Pairing of 20 active electrons in shells of a spherical metal cluster: quasi-spin bounds

The model keeps six levels (1s, 1p, 1d, 2s, 1f, 2p) at ε = 0, 1, 2.3, 2.9, 3.9, 5 (in model units), with room for Ω = 1, 3, 5, 1, 7, 3 time-reversed pairs. All 20 electrons are paired (seniority 0). With p_j pairs in level j, and S₊ = Σ S_j₊ creating a pair in any state,
H = 2 p₂ + 4.6 p₃ + 5.8 p₄ + 7.8 p₅ + 10 p₆ − G S₊S₋, G = 0.6.
Bound the lowest energy E in this sector.

Bounds are rounded outwards (lower ones down, upper ones up), and the terms that go into them to the safe side. Gaps come from the printed numbers, unless stated otherwise.

The levels are quasi-spins 1/2, 3/2, 5/2, 1/2, 7/2, 3/2, with S_j₊S_j₋ = p_j(Ω_j − p_j + 1). The Fermi sea p = (1, 3, 5, 1, 0, 0) gives E ≤ 34.8 − 0.6·(1·1 + 3·1 + 5·1 + 1·1) = 28.8. The total quasi-spin is ≤ 10, so its Casimir gives S₊S₋ ≤ 10·11 = 110 and E ≥ 34.8 − 0.6·110 = −31.2. The state φ that attains 110 fills each level to 1/2, and has energy (1/2)·119.4 − 66 ≤ −6.3.

Cauchy–Schwarz. Here the hole ordering S₊S₋ = S₋S₊ does better. With weights w = 0.06, 0.14, 0.23, 0.08, 0.33, 0.16 of sum 1, S₋S₊ ≤ Σ S_j₋S_j₊/w_j, so H ≥ Σ f_j(p_j) with convex f_j:
f₁ = −(0.6/0.06)(p + 1)(1 − p), increments 10.0
f₂ = 2 p − (0.6/0.14)(p + 1)(3 − p), increments −2.3, 6.3, 14.9
f₃ = 4.6 p − (0.6/0.23)(p + 1)(5 − p), increments −3.2, 2.0, 7.2, 12.4, 17.6
f₄ = 5.8 p − (0.6/0.08)(p + 1)(1 − p), increments 13.3
f₅ = 7.8 p − (0.6/0.33)(p + 1)(7 − p), increments −1.3, 2.3, 6.0, 9.6, 13.3, 16.9, 20.5
f₆ = 10 p − (0.6/0.16)(p + 1)(3 − p), increments 6.3, 13.8, 21.3
The 10 smallest increments end at 9.6 (next: 10.0) and give p = (0, 2, 3, 0, 4, 1), so E ≥ −10 − 8.86 − 7.07 − 7.5 + 3.92 − 5 ≥ −34.6.

Pair vibrations (RPA). Close the lowest four levels, with ten pairs and energy 34.8. Let b = S_j₋/√Ω_j above and S_j₊/√Ω_j below. Then b†b is at most the number of excitations and [b, b†] ≤ 1, so Bogoliubov's sum of squares for true bosons, if stable, still bounds H from below. Give the bosons the coupling 0.09, and bound the other 0.51 of G by the Casimir. The modes solve
1/z + 3/(z − 2) + 5/(z − 4.6) + 1/(z − 5.8) + 7/(7.8 − z) + 3/(10 − z) = 1/0.09.
At z = 6.41 the left side is at most 0.1561 + 0.6803 + 2.7625 + 1.6394 + 5.0360 + 0.8357 < 1/0.09, so this chemical potential is stable, and the roots below that are ≤ 0.08, 2.27, 5.21 and 6.41. Their shifts from the closed levels give the zero-point energy, so E ≥ 34.8 − (0.08 − 0) − (2.27 − 2) − (5.21 − 4.6) − (6.41 − 5.8) − 0.51·110 ≥ −22.9.

Two-level pieces. Write H as a sum of five pieces, each with one step of the spectrum and a share of G, so that E is at least the sum of their minima. With q pairs above level k, a piece is tridiagonal in q, for two quasi-spins that Perron–Frobenius makes maximal.
k | piece | quasi-spins | q | lowest ≥
1 | 2 q − 0.018 S₊S₋ | 1/2, 19/2 | 9 to 10 | 16.18
2 | 2.6 q − 0.168 S₊S₋ | 2, 8 | 6 to 10 | 0.73
3 | 1.2 q − 0.108 S₊S₋ | 9/2, 11/2 | 1 to 10 | −6.15
4 | 2 q − 0.186 S₊S₋ | 5, 5 | 0 to 10 | −11.88
5 | 2.2 q − 0.12 S₊S₋ | 17/2, 3/2 | 0 to 3 | −11.11
Piece 1 has diagonal (16.2, 18.2) and off-diagonal −0.018·(10). Shifted by −16.18, its pivots are 0.0200, 0.40 > 0.
Piece 2 has diagonal (3.84, 5.432, 7.696, 10.632, 14.24) and off-diagonal −0.168·(√280, √432, √432, √280). Shifted by −0.73, its pivots are 3.11, 2.16, 1.32, 0.690, 2.1 > 0.
Piece 5 has diagonal (−9.6, −7.88, −5.68, −3) and off-diagonal −0.12·(√240, 18, √240). Shifted by 11.11, its pivots are 1.51, 0.941, 0.473, 0.81 > 0.
Summing all five, E ≥ −12.23.

Barta. No off-diagonal element of H is positive, so E is at least the least local energy Hψ/ψ of any ψ > 0. With the amplitude Π x_j^p_j on each placement of the 10 pairs, Hψ/ψ = Σ 2ε_j p_j − G[10 + (Σ p_j/x_j)(Σ (Ω_j − p_j) x_j)]. For x = 1, 0.925, 0.785, 0.717, 0.587, 0.504, the five lowest of the 346 fillings p and the highest are
(1, 3, 0, 0, 6, 0): 52.8 − 0.6·(10 + 14.465·6.741) ≥ −11.71
(1, 3, 5, 0, 1, 0): 36.8 − 0.6·(10 + 12.3163·5.751) ≥ −11.70
(1, 3, 5, 1, 0, 0): 34.8 − 0.6·(10 + 12.008·5.621) ≥ −11.70
(1, 0, 0, 0, 7, 2): 74.6 − 0.6·(10 + 16.8933·7.921) ≥ −11.69
(0, 0, 0, 0, 7, 3): 84.6 − 0.6·(10 + 17.878·8.417) ≥ −11.69
(0, 0, 5, 1, 1, 3): 66.6 − 0.6·(10 + 15.421·7.297) ≥ −6.92
So E ≥ −11.71.

The projected BCS state (S₁₊ + 0.86 S₂₊ + 0.69 S₃₊ + 0.62 S₄₊ + 0.53 S₅₊ + 0.44 S₆₊)¹⁰|0⟩/10! has a squared norm of about 20.4, the t¹⁰ coefficient of (1 + t) (1 + 0.7396 t)³ (1 + 0.4761 t)⁵ (1 + 0.3844 t) (1 + 0.2809 t)⁷ (1 + 0.1936 t)³. It has ⟨p⟩ ≈ 0.735, 2.01, 2.80, 0.504, 2.96, 0.992 and, from unrounded values, Σ 2ε_j⟨p_j⟩ ≤ 52.8146 and ⟨S₊S₋⟩ ≥ 104.4206, so E ≤ 52.8146 − 0.6·104.4206 ≤ −9.837. Barta's least and greatest local energies Hψ/ψ for a converged ψ > 0 (346 components, 20 ms) give −9.842 ≤ E ≤ −9.841, with ⟨p⟩ ≈ 0.737, 2.01, 2.82, 0.509, 2.94, 0.991. That upper bound is a gain of 38.641 on the sea, of which this projected state misses 0.010%.

The column G = 0.6 gives the gap from each lower bound above to −9.841, as a share of that gain. The other two use their own gains, and retuned, unrounded bounds.
method | G = 0.15 | G = 0.6 | G = 2.4 | time
Casimir | 682% | 55% | 11% | <1 ms
Cauchy–Schwarz | 233% | 64% | 49% | 80 ms
bosons | 246% | 34% | 7.2% | 0.2 s
two-level pieces | 109% | 6.2% | 0.33% | 0.1 s
Barta | 123% | 4.8% | 0.26% | 30 ms